Counting the levels of CH⁶⁺ under −1.125 at R = 4

An electron in ℝ³ has H = −½Δ − 6/r_A − 1/r_B in atomic units, with A and B fixed 4 apart. How many states, not counting spin, lie below E = −1.125?

Intervals for energies are rounded outwards (lower ends down, upper ends up). The percentage comes from the printed numbers.

The united atom, of charge 7, has n < 14/3 there, or 1 + 4 + 9 + 16 = 30 states. The classical phase space holds 30.3. None of this is a proof.

With ξ = (r_A+r_B)/4, η = (r_B−r_A)/4 and axial angular momentum ±m, 2r_Ar_B(H + 1.125) splits into
X = −∂(ξ²−1)∂ + m²/(ξ²−1) + 9(ξ²−1) − 28ξ and Y = −∂(1−η²)∂ + m²/(1−η²) + 9(1−η²) − 20η.
Its positive prefactor keeps the number of negative directions, so each pair of eigenvalues with αᵢ + βⱼ < 0 is one level under −1.125, whose united-atom name has l = j+m and n = i+l+1. On Laguerre and Legendre series X and Y are diagonal plus squares. Dropping all squares gives αᵢ ≥ 6(2i+m+1) − m²/4 − 406/9 and βⱼ ≥ l(l+1) − 20. Keeping the squares among the first N and L coefficients raises these floors, and setting the other coefficients to zero gives ceilings. That brackets the number of levels at each m:
N | L | m=0 | m=1 | m=2 | m=3 | m≥4 | states | time
0 | 0 | 0–29 | 0–19 | 0–14 | 0–8 | 0–4 | 0–119 | 1 ms
2 | 3 | 5–24 | 4–14 | 3–8 | 1–2 | 0 | 21–72 | 6 ms
3 | 5 | 9–16 | 6–9 | 3 | 1 | 0 | 29–42 | 7 ms
4 | 7 | 11–12 | 6 | 3 | 1 | 0 | 31–32 | 8 ms
5 | 9 | 11 | 6 | 3 | 1 | 0 | 31 | 10 ms

Here are the eigenvalues, each certified to a unit in its last place, and the last β with which each α has a negative sum. All of them grow with m, so the first empty m ends the list.
m = 0: α = −27.6, −19.6, −7.5, 7.6, 25.3, …; β = −12.0, 2.7, 14.1, 20.8, 26.9, 36.1, …. −27.6 pairs up to 26.9 (1sσ to 5gσ); −19.6 pairs up to 14.1 (2sσ to 4dσ); −7.5 pairs up to 2.7 (3sσ, 4pσ); 7.6 pairs up to −12.0 (4sσ).
m = 1: α = −25.4, −14.6, −0.8, 15.7, …; β = −3.8, 9.5, 19.3, 26.9, …. −25.4 pairs up to 19.3 (2pπ to 4fπ); −14.6 pairs up to 9.5 (3pπ, 4dπ); −0.8 pairs up to −3.8 (4pπ).
m = 2: α = −22.6, −9.7, 5.7, …; β = 4.8, 16.9, 26.5, …. −22.6 pairs up to 16.9 (3dδ, 4fδ); −9.7 pairs up to 4.8 (4dδ).
m = 3: α = −19.4, −4.8, …; β = 14.0, 25.5, …. −19.4 pairs up to 14.0 (4fφ).
m = 4: α = −15.9, …; β = 24.1, …. No sum is negative.
That makes exactly 11 + 2×(6 + 3 + 1) = 31 states.

Compared with the united atom, 5gσ has sunk below −1.125. As 31 > 30, merging the nuclei, which does bound the ground state from below, fails for excited ones. The last level in is 5gσ, in [−1.180, −1.179], and the first out is 5fσ, in [−1.065, −1.064]. Phase space was 2.3% too low.

At R = 2, X's last terms become 2.25(ξ²−1) − 14ξ, and Y's 2.25(1−η²) − 10η.
m = 0: α = −19.8, −13.6, −7.4, 1.5, 12.4, …; β = −5.3, 3.3, 9.2, 14.2, 21.8, …. −19.8 pairs up to 14.2 (1sσ to 4fσ); −13.6 pairs up to 9.2 (2sσ to 4dσ); −7.4 pairs up to 3.3 (3sσ, 4pσ); 1.5 pairs up to −5.3 (4sσ).
m = 1: α = −19.5, −12.0, −3.8, 6.3, …; β = −0.2, 7.5, 14.0, 21.7, …. −19.5 pairs up to 14.0 (2pπ to 4fπ); −12.0 pairs up to 7.5 (3pπ, 4dπ); −3.8 pairs up to −0.2 (4pπ).
m = 2: α = −18.8, −10.1, −0.5, …; β = 5.6, 13.4, 21.6, …. −18.8 pairs up to 13.4 (3dδ, 4fδ); −10.1 pairs up to 5.6 (4dδ).
m = 3: α = −17.8, −8.0, …; β = 12.6, 21.4, …. −17.8 pairs up to 12.6 (4fφ).
m = 4: α = −16.7, …; β = 21.1, …. No sum is negative.
That makes exactly 10 + 2×(6 + 3 + 1) = 30 states. From R = 4, the list loses 5gσ.

At R = 8, X's last terms become 36(ξ²−1) − 56ξ, and Y's 36(1−η²) − 40η.
m = 0: α = −48.4, −29.5, −6.0, 21.0, 51.2, …; β = −25.9, 0.9, 23.9, 41.8, 46.3, 54.5, …. −48.4 pairs up to 46.3 (1sσ to 5gσ); −29.5 pairs up to 23.9 (2sσ to 4dσ); −6.0 pairs up to 0.9 (3sσ, 4pσ); 21.0 pairs up to −25.9 (4sσ).
m = 1: α = −40.3, −18.8, 6.6, 35.3, …; β = −11.6, 13.5, 34.3, 48.3, …. −40.3 pairs up to 34.3 (2pπ to 4fπ); −18.8 pairs up to 13.5 (3pπ, 4dπ); 6.6 pairs up to −11.6 (4pπ).
m = 2: α = −31.8, −8.1, 19.1, …; β = 2.9, 26.2, 44.7, …. −31.8 pairs up to 26.2 (3dδ, 4fδ); −8.1 pairs up to 2.9 (4dδ).
m = 3: α = −23.1, 2.7, …; β = 17.6, 39.1, …. −23.1 pairs up to 17.6 (4fφ).
m = 4: α = −14.1, …; β = 32.7, …. No sum is negative.
That makes exactly 11 + 2×(6 + 3 + 1) = 31 states.